Seven pairs in 14 evenly spaced levels, with constant pairing

A grain has 14 twofold levels at ε₁, …, ε₁₄ = 0, 1, …, 13. With b_i† creating a pair in level i and n_i = b_i†b_i = 0 or 1, H = Σ 2ε_i n_i − Σ G_ij b_i†b_j, where G_ij = 0.2 for all i and j. Bound the lowest energy E of 14 electrons that are all paired (3,432 states).

Bounds are rounded outwards (lower ones down, upper ones up). Gaps come from the printed numbers.

The best single filling of seven levels gives E ≤ 42 − 1.4 = 40.6. Second-order perturbation theory lowers that by 0.2²/2 + 0.2²/4 + 0.2²/4 + 0.2²/6 + … (49 terms) ≈ 0.184, to 40.416, which the bounds below show to be over E. ⟨H⟩ is linear in the positive matrix P_ij = ⟨b_i†b_j⟩ of trace 7, and a single pair's energies are ≥ −0.29, 1.75, 3.77, 5.78, …, so E ≥ 7·(−0.29) = −2.03. Yang's cap of 7·8/14 = 4 on P's eigenvalues gives E ≥ 4·(−0.29) + 3·1.75 ≥ 4.09.

Projected BCS gives E ≤ 40.3598 and diagonalization gives E ≤ 40.3493, a gain of 0.2507 on the single filling, and gaps are shares of that. Minimizing ⟨H⟩ under more and more conditions that every state obeys (⪰ 0 marks a Gram matrix) gives lower bounds:
(1) P ⪰ 0, ⟨n_i⟩ ≤ 1 and Σ⟨n_i⟩ = 7 (105 moments, 30 ms): E ≥ 30.1134, gap 4083%. This optimum has |P(1,2)| = 1.00, above √((1 − ⟨n₁⟩)(1 − ⟨n₂⟩)) = √((1 − 1.00)(1 − 1.00)), which (2) forbids.
(2) Holes, ⟨b_i b_j†⟩ ⪰ 0 (105 moments, 40 ms): E ≥ 40.3451, gap 1.7%.
(3) Positive density matrices for all 91 sets of two levels (196 moments, 0.3 s): E ≥ 40.3451, no gain to these digits.
(4) ⟨n_i n_j⟩ ⪰ 0 and Σ_j ⟨n_i n_j⟩ = 7⟨n_i⟩ (196 moments, 0.3 s): E ≥ 40.3452, gap 1.6%.
(5) The 28 matrices ⟨m b_i†b_j + (1 − m) b_j b_i†⟩ ⪰ 0, with m = n_k or 1 − n_k and i, j ≠ k (196 moments, 0.4 s): E ≥ 40.3452, no gain to these digits.
(6) Both halves of (5) separately, with Σ_(k≠i,j) ⟨n_k b_i†b_j⟩ = 6 P_ij for i ≠ j (1,288 moments, 2 s): E ≥ 40.3471, gap 0.88%.
At (5), dropping (2) gives 40.3346, (3) gives 40.3451 and (4) gives 40.3451.

Some of the moments at some of these optima (uncertified), beside the trial states':
optimum | (1) | (2) | (4) | (6) | projected BCS | diagonalization
⟨n₁⟩ | 1.00 | 1.00 | 1.00 | 1.00 | 1.00 | 1.00
⟨n₄⟩ | 1.00 | 1.00 | 1.00 | 1.00 | 1.00 | 1.00
⟨n₅⟩ | 1.00 | 0.99 | 0.99 | 0.99 | 0.99 | 0.99
⟨n₆⟩ | 1.00 | 0.99 | 0.99 | 0.99 | 0.99 | 0.99
⟨n₇⟩ | 0.65 | 0.97 | 0.97 | 0.97 | 0.98 | 0.97
⟨n₈⟩ | 0.17 | 0.03 | 0.03 | 0.03 | 0.02 | 0.03
⟨n₉⟩ | 0.07 | 0.01 | 0.01 | 0.01 | 0.01 | 0.01
⟨n₁₀⟩ | 0.04 | 0.01 | 0.01 | 0.01 | 0.01 | 0.01
⟨n₁₁⟩ | 0.03 | 0.004 | 0.004 | 0.004 | 0.003 | 0.003
⟨n₁₄⟩ | 0.01 | 0.001 | 0.001 | 0.001 | 0.001 | 0.001
P(7,1) | 0.81 | 0.01 | 0.01 | 0.01 | 0.01 | 0.01
P(7,6) | 0.81 | 0.02 | 0.02 | 0.02 | 0.01 | 0.02
P(7,8) | 0.33 | 0.14 | 0.14 | 0.14 | 0.10 | 0.14
P(7,9) | 0.22 | 0.08 | 0.07 | 0.07 | 0.07 | 0.07
P(7,14) | 0.08 | 0.02 | 0.02 | 0.02 | 0.03 | 0.02
P's top eigenvalue | 7.00 | 1.08 | 1.08 | 1.08 | 1.07 | 1.07

In all, E is 40.3471 to 40.3493, with the lower bound from step (6), whose own certificate isn't printed. Other sectors are bounded by separate runs of step (6) and of the trial states. A single electron added to level 8 blocks it and brings ε = 7, for an energy of 47.4352 to 47.4360, while 7 pairs have 40.3471 to 40.3493 and 8 have 54.1512 to 54.1533. The first minus the mean of the other two, an odd–even difference, is 0.1839 to 0.1869, so an unpaired electron in this level costs energy.